Young-diagram inequalities for the SU(4) comb with two-site teeth

For each n ∈ ℤ, the sites aₙ, bₙ and cₙ have four states (colours), P swaps two sites, and

H = Σₙ [2 P(aₙ, aₙ₊₁) + P(aₙ, bₙ) + P(bₙ, cₙ)].

Bound the ground-state energy per cell, e, in exact rationals.

Bounds and percentage ranges are rounded outwards (lower ends down, upper ends up), but values after ≈ are rounded to the nearest. The gap and percentages come from the printed bounds.

Averaged over n, let x = ⟨P(aₙ, aₙ₊₁)⟩, y = ⟨P(aₙ, bₙ)⟩ and z = ⟨P(bₙ, cₙ)⟩, so that e = 2x + y + z. A block here is two groups of sites, with one coupling inside each and one between them. The sum P(A) of all swaps in a group equals Σ(column − row) over the boxes of its Young diagram, which has at most four rows and is written by row lengths. The swaps across are P(A; B) = P(A ∪ B) − P(A) − P(B), and α⊗β → γ gives the diagrams of A, B and A ∪ B. A block's lowest level, averaged over its images under the lattice's symmetries, is a linear inequality on the means, and a linear program combines these.

Single bonds give x ≥ −1, y ≥ −1 and z ≥ −1, so e ≥ −2 − 1 − 1 = −4. Such blocks of three, four, five or six gain nothing in x, y and z alone.

Bring in the uncoupled p = ⟨P(aₙ, cₙ)⟩, which must cancel in the end:
- P(a₁, b₂, c₂, a₃; a₂) is least for [211]⊗[1] → [2111], at −5 + 2 = −3, so 2x + y + p ≥ −3.
- 2P(a₁, c₁; b₁) − P(a₁, c₁) is least for [11]⊗[1] → [111], at 2(−3 + 1) − (−1) = −3, tied with [2]⊗[1] → [21], so 2y + 2z − p ≥ −3.
Then e = (4/3)x + (1/3)(2x + y + p) + (1/3)(2y + 2z − p) + (1/3)z ≥ −4/3 − 1 − 1 − 1/3 = −11/3 ≈ −3.6667. An optimal point is x = −1, y = −2/3, z = −1, p = −1/3.

Bring in the uncoupled q = ⟨P(aₙ, bₙ₊₁) + P(bₙ, aₙ₊₁)⟩/2 and r = ⟨P(aₙ, aₙ₊₂)⟩, which must cancel in the end:
- P(a₁, b₁, b₂, c₂, a₃; a₂) is least for [221]⊗[1] → [2211], at −5 + 2 = −3, tied with [311]⊗[1] → [3111], so 2x + y + p + q ≥ −3.
- P(b₁, c₁, a₂, b₂, a₃; a₁) is least for [221]⊗[1] → [2211], at −5 + 2 = −3, tied with [311]⊗[1] → [3111], so x + y + p + q + r ≥ −3.
- 3P(a₁, b₂, a₃; a₂) − P(a₁, b₂, a₃) is least for [111]⊗[1] → [1111], at 3(−6 + 3) − (−3) = −6, tied with [21]⊗[1] → [211] and [3]⊗[1] → [31], so 6x + 3y − 2q − r ≥ −6.
Then e = x + (1/9)(2x + y + p + q) + (1/9)(x + y + p + q + r) + (1/9)(6x + 3y − 2q − r) + (2/9)(2y + 2z − p) + (5/9)z ≥ −1 − 1/3 − 1/3 − 2/3 − 2/3 − 5/9 = −32/9 ≈ −3.5556. An optimal point is x = −1, y = −5/9, z = −1, p = −1/9, q = −1/3, r = −1.

All two-group blocks of up to six among seven consecutive sites (ordered a₁, b₁, c₁, a₂, …), with 15 unknowns, give e ≥ −71/20 = −3.55 from 10 inequalities, a separate certificate that is not printed. The uncoupled p, q and r were picked with hindsight, by trying subsets of the means in this program's certificate.

From above, take products of antisymmetrized blocks. A swap is −1 inside one, and between blocks its mean is the chance of equal colours. Periods of 1, 2, 3 and 4 cells were searched.
- Single sites, repeated every two cells: give colour 1 to a₁, c₁, b₂ and colour 2 to b₁, a₂, c₂. Then x = 0, y = 0 and z = 0, so e ≤ 0.
- Pairs, repeated every four cells: antisymmetrize a₁a₂ in colours {1, 2}, b₁c₁ in colours {3, 4}, b₂c₂ in colours {3, 4}, a₃a₄ in colours {3, 4}, b₃c₃ in colours {1, 2} and b₄c₄ in colours {1, 2}. Then x = (−2×1 + 2×0)/4 = −1/2, y = 0 and z = −1, so e ≤ −2.
- Up to four sites, repeated every two cells: antisymmetrize a₁b₁c₁a₂ in a singlet and b₂c₂ in colours {1, 2}. Then x = (−1 + 1/4)/2 = −3/8, y = (−1 + 1/4)/2 = −3/8 and z = −1, so e ≤ −17/8 = −2.125.

Numerically, weighted clusters of 8 sites certify e ≥ −3.266 (0.6 s for the best cluster tried), and a matrix-product state of bond dimension 32 certifies e ≤ −2.781 (7 s). The gap between the rational bounds −71/20 (from all two-group blocks) and −17/8 is 1.43, about 38% of the best upper bound's depth below the infinite-temperature energy of 1. By the numerical bounds, the rational lower bound's own error is 19 to 54% of that gap.

The matrix-product state has x = −0.652, y = −0.523, z = −0.955, p = −0.218, q = 0.050 and r = −0.015 (uncertified).